Spin conditions in density-matrix bounds: gallane (GaH₃) with Ga–H at 3.1 Å, (6e, 7o)

The model geometry is planar D3h, with these bond lengths in Å: each Ga–H 1.57. From there Ga–H1, Ga–H2 and Ga–H3 are set to 3.1 Å, the pieces moving rigidly. H is the Coulomb Hamiltonian of 6 electrons in the 7 natural orbitals of a CASSCF/def2-SVP solution, averaged equally over ³B₂ and ¹A₁, with 14 inner orbitals (7 a₁, 1 a₂, 3 b₁, 3 b₂) kept full. This finite model is defined by its integrals in double precision, and its lower bounds say nothing about the continuum.

Orbitals (C2v labels; main atomic weights):
1 (a₁): Ga 4s
2 (a₁): σ(Ga–H1); H1 1s 52%, Ga 4p 32%
3 (b₂): σ(Ga–H2, Ga–H3); H2/H3 1s 88%, Ga 4p 11%
4 (a₁): σ*(Ga–H); H2/H3 1s 79%, H1 1s 17%
5 (a₁): σ*(Ga–H1); Ga 4p 66%, H1 1s 29%
6 (b₂): Ga 4p
7 (b₁): Ga 4pπ

The determinant Φ with occupations |2211000⟩ and unpaired spins up lies at −1924.4096 hartree. E is H's lowest triplet eigenvalue, in millihartree (mEh) from there, and −E will be called the correlation energy. How much does each way of imposing the spin tighten the lower bound, and can the bounds order the triplet and the singlet of this H?

Energy bounds are rounded outwards (lower ones down, upper ones up). The gaps and percentages that follow come from the printed numbers.

⟨H⟩ is linear in the one- and two-electron density matrices (the moments), so its minimum under conditions that every state obeys is a lower bound, here certified in interval arithmetic. The minimizing moments are called the optimum. With annihilators a, occupations n = a†a and their total N, ⟨B†B⟩ ≥ 0 for any linear combination B of monomials aa (D), a†a† (Q) or a†a (G). For aaa (T1) or a†aa (T2), the three-electron terms cancel in ⟨B†B + BB†⟩ ≥ 0. T2′ is ⟨B†B + CC†⟩ ≥ 0, where C is of type a†aa and B adds single annihilators to it.

Full CI (152 ³B₂ functions) gives a state Ψ with the leading weights |2211000⟩ 0.745, |2011200⟩ 0.079, |2111100⟩ 0.052, |2012100⟩ 0.015, |2102010⟩ 0.014, |0211002⟩ 0.014 and occupations 1.929, 1.679, 0.994, 1.002, 0.278, 0.078, 0.040. Another triplet lies only about 6.2 mEh higher, so an optimum may resemble a mixture of states more than Ψ. Ψ proves E ≤ −104.987 and is numerically exact, so a lower bound's gap to that is its own slack. The lowest singlet (¹A₁, led by |2220000⟩ 0.441, |2202000⟩ 0.200) is at most −112.529, the lowest quintet (⁵B₂, led by |2111100⟩ 0.934, |2101110⟩ 0.023) is at most −48.7 and the lowest septet (⁷A₁, led by |1111110⟩ 1.00) is at most 115.1.

With only ⟨X(N − 6)⟩ = 0, for X = 1 or a†a, every spin is admitted, so the singlet caps the bound at −112.529. ⟨X(S_z − 1)⟩ = 0 admits every S ≥ 1. ⟨S²⟩ = 2 on spin-averaged moments admits mixtures, such as 2/3 singlet and 1/3 quintet (2/3×0 + 1/3×6 = 2). Those trial states give 2/3×(−112.529) + 1/3×(−48.7) ≈ −91.3, which is above E, so this mixture does no harm. One can also fix ⟨S²⟩ together with any S_z of the triplet. In the top component, S_z = 1, which is Ψ's and has 4 ↑ and 2 ↓ electrons, ⟨S₋S₊⟩ = 2 − 1×2 = 0, so ⟨XS₊⟩ = 0 as well.

Lower bounds on E, with gaps over the correlation energy:
imposed | moments | DQG | DQG+T1 | DQG+T1+T2′ | seconds | ⟨S²⟩ at DQG
no spin | 245 | −127.0 (21%) | −120.35 (15%) | −113.43 (8.0%) | 0.06/0.1/0.6 | 0.05
S², averaged | 245 | −124.36 (18%) | −115.21 (9.7%) | −106.824 (1.7%) | 0.06/0.1/0.6 | 2.00
S_z = 1 alone | 595 | −113.17 (7.8%) | −108.48 (3.3%) | −105.177 (0.18%) | 0.2/0.4/2.7 | 2.01
S², S_z = 0 | 595 | −123.75 (18%) | −114.61 (9.2%) | −106.264 (1.2%) | 0.2/0.3/2.5 | 2.00
S², S_z = 1, S₊ | 595 | −113.15 (7.8%) | −108.45 (3.3%) | −105.157 (0.16%) | 0.2/0.4/2.8 | 2.00

The top component closes 58% of the averaged DQG gap.

With S_z = 1 alone, the DQG optimum breaks ⟨XS₊⟩ = 0 for X = a†₆↓a₆↑.
term of XS₊ | Ψ | that optimum
a†₁↑a†₆↓a₆↑a₁↓ | 0.000 | 0.004
a†₂↑a†₆↓a₆↑a₂↓ | 0.000 | −0.006
a†₃↑a†₆↓a₆↑a₃↓ | 0.000 | −0.019
a†₄↑a†₆↓a₆↑a₄↓ | 0.000 | −0.031
a†₅↑a†₆↓a₆↑a₅↓ | −0.001 | 0.005
n₆↓ − n₆↑n₆↓ | 0.000 | 0.049
a†₆↓a†₇↑a₇↓a₆↑ | 0.000 | 0.003
sum | −0.001 (0 before rounding) | 0.005

Even in the top component, the DQG optimum violates T1, for example on orbitals 1 [Ga 4s], 6 [Ga 4p] and 7 [Ga 4pπ]. For B = a₇↓a₆↑a₁↓ (braces are anticommutators), {B†, B} = n₁↓n₆↑n₇↓ + (1−n₁↓)(1−n₆↑)(1−n₇↓) = 1 − n₁↓ − n₆↑ − n₇↓ + n₁↓n₆↑ + n₁↓n₇↓ + n₆↑n₇↓ has the mean 0.003 in Ψ, but −0.013 in that optimum. Alone, this inequality gives E ≥ −112.98, closing 2.1% of the gap.

There too, the DQG optimum violates T2, for example on orbitals 1 [Ga 4s], 2 [σ(Ga–H1)] and 5 [σ*(Ga–H1)]. Take B₁ = n₁↑a₂↓, B₂ = n₁↓a₂↓ and B₃ = a†₁↑a₅↑a₁↓.
rounded mean of | Ψ | DQG
{B₁†, B₁} = n₁↑n₂↓ + n₁↑(1−n₂↓) = n₁↑ | 0.966 | 0.950
{B₂†, B₂} = n₁↓n₂↓ + n₁↓(1−n₂↓) | 0.963 | 0.942
{B₃†, B₃} = (1−n₁↑)n₁↓n₅↑ + n₁↑(1−n₁↓)(1−n₅↑) | 0.005 | −0.003
{B₁†, B₂} = n₁↑n₁↓n₂↓ + n₁↑n₁↓(1−n₂↓) = n₁↑n₁↓ | 0.961 | 0.941
{B₁†, B₃} = −a†₁↑a†₂↓a₁↑a†₁↑a₅↑a₁↓ = −a†₁↑a†₂↓a₅↑a₁↓ | 0.000 | 0.009
{B₂†, B₃} = −a†₁↑a₅↑a₁↓a†₁↓a†₂↓a₁↓ = a†₁↑a†₂↓a₅↑a₁↓ | 0.000 | −0.009
The last column's −0.003 for B₃ is already impossible, and the cross terms make it worse. For B = B₁ − B₂ − B₃, ⟨B†B + BB†⟩ = 0.950 + 0.942 − 0.003 − 2×0.941 − 2×0.009 − 2×0.009 = −0.029, against 0.012 in Ψ. Alone, this 3×3 block gives E ≥ −112.96, closing 2.3% of the gap.

With averaged moments, the DQG optimum violates T1, for example on orbitals 1 [Ga 4s], 6 [Ga 4p] and 7 [Ga 4pπ]. For B = a₇↑a₆↓a₁↑, {B†, B} = n₁↑n₆↓n₇↑ + (1−n₁↑)(1−n₆↓)(1−n₇↑) = 1 − n₁↑ − n₆↓ − n₇↑ + n₁↑n₆↓ + n₁↑n₇↑ + n₆↓n₇↑ has the mean 0.004 in the averaged Ψ, but −0.011 in that optimum.

The singlet is bounded with averaged moments and ⟨S²⟩ = 0. With the top component's bounds and the two trial energies, that encloses its height above the triplet.
conditions | singlet ≥ | at least | at most
DQG | −126.89 | −126.89 − (−104.987) = −21.903 | −112.529 − (−113.15) = 0.621
DQG+T1 | −119.79 | −119.79 − (−104.987) = −14.803 | −112.529 − (−108.45) = −4.079
DQG+T1+T2′ | −113.428 | −113.428 − (−104.987) = −8.441 | −112.529 − (−105.157) = −7.372
DQG+T1 proves that the singlet is the lower of the two in these orbitals, and the last rung pins the splitting to a width of 1.069, or 14% of the trial energies' difference.